Anticommutation bounds for the Kitaev–Heisenberg model on a 2×5 grid

With Pauli matrices X, Y, Z on 10 sites, H is the sum of
−YᵢYⱼ − ZᵢZⱼ on i–j = 2–3, 4–5, 7–8, 9–10
−XᵢXⱼ − ZᵢZⱼ on i–j = 1–6, 2–7, 3–8, 4–9, 5–10
−XᵢXⱼ − YᵢYⱼ on i–j = 1–2, 3–4, 6–7, 8–9
Bound its lowest eigenvalue E₀.

Bounds, including those on the stars' eigenvalues, are rounded outwards (lower ones down, upper ones up). Percentages come from the printed bounds.

The 26 terms alone give E₀ ≥ −26×1 = −26. If strings P anticommute in pairs, (Σ cP)² = Σ c². Split H into such groups, and add up their minima:
  −Y₂Y₃ − Z₃Z₈ − X₃X₄ ≥ −√3
  −Z₂Z₃ − X₂X₇ − Y₁Y₂ ≥ −√3
  −Y₄Y₅ − Z₅Z₁₀ ≥ −√2
  −Z₄Z₅ − X₄X₉ − Y₃Y₄ ≥ −√3
  −Y₇Y₈ − Z₂Z₇ − X₆X₇ ≥ −√3
  −Z₇Z₈ − X₃X₈ − Y₈Y₉ ≥ −√3
  −Y₉Y₁₀ − Z₄Z₉ − X₈X₉ ≥ −√3
  −Z₉Z₁₀ − X₅X₁₀ ≥ −√2
  −X₁X₆ − Y₆Y₇ ≥ −√2
  −Z₁Z₆ − X₁X₂ ≥ −√2
So E₀ ≥ −6×√3 − 4×√2 ≥ −16.050.

Or split H into stars, each with half of each of one site's bonds. Their lowest eigenvalues are at least −1.367 for {1,5,6,10} and −1.708 for {2,3,4,7,8,9}, so E₀ ≥ −15.716.

From above, take a stabilizer state with Z₄Z₅ = Z₉Z₁₀ = X₁X₆ = Z₁Z₆ = X₂X₇ = Z₂Z₇ = X₃X₈ = Z₃Z₈ = Z₄Z₉ = +1. Then Z₅Z₁₀ = Z₄Z₅·Z₉Z₁₀·Z₄Z₉ = +1. The other 16 terms average 0, as each anticommutes with one of these (Y₂Y₃ with X₂X₇, Z₂Z₃ with X₂X₇, Y₄Y₅ with Z₄Z₉, Y₇Y₈ with X₂X₇, Z₇Z₈ with X₂X₇, Y₉Y₁₀ with Z₄Z₉, X₄X₉ with Z₄Z₅, X₅X₁₀ with Z₄Z₅, …). So E₀ ≤ −10×1 = −10.

Diagonalization certifies −14.80327 ≤ E₀ ≤ −14.80326. Relative to that upper bound, the groups are 8.4% off, the stars 6.2% and the stabilizer state 32%. A moment bound minimizes ⟨H⟩ requiring only ⟨O†O⟩ ≥ 0, for O in the span of 1 and:
  the 30 single Paulis (75 moments after symmetry): no gain over −26
  the 26 terms, knowing only which anticommute (Lovász): E₀ ≥ −16.001, 8.1% off
  the terms, with their true products (166 moments): E₀ ≥ −15.911, 7.5% off
  + all strings on a site or bond (666 moments, 0.2 s): E₀ ≥ −15.067, 1.8% off
  + products of touching terms (1330 moments, 1 s): E₀ ≥ −14.837, 0.23% off
  + products of any two terms (3889 moments, 37 s): E₀ ≥ −14.80342, 0.0011% off

Uncertified means of each type of term:
term | Lovász | last relaxation | a ground state
YY on 2–3, 4–5, 7–8, … | 0.598 | 0.457 | 0.457
ZZ on 2–3, 4–5, 7–8, … | 0.598 | 0.548 | 0.548
XX on 1–6, 2–7, 3–8, … | 0.644 | 0.676 | 0.676
ZZ on 1–6, 2–7, 3–8, … | 0.644 | 0.676 | 0.676
XX on 1–2, 3–4, 6–7, … | 0.598 | 0.548 | 0.548
YY on 1–2, 3–4, 6–7, … | 0.598 | 0.457 | 0.457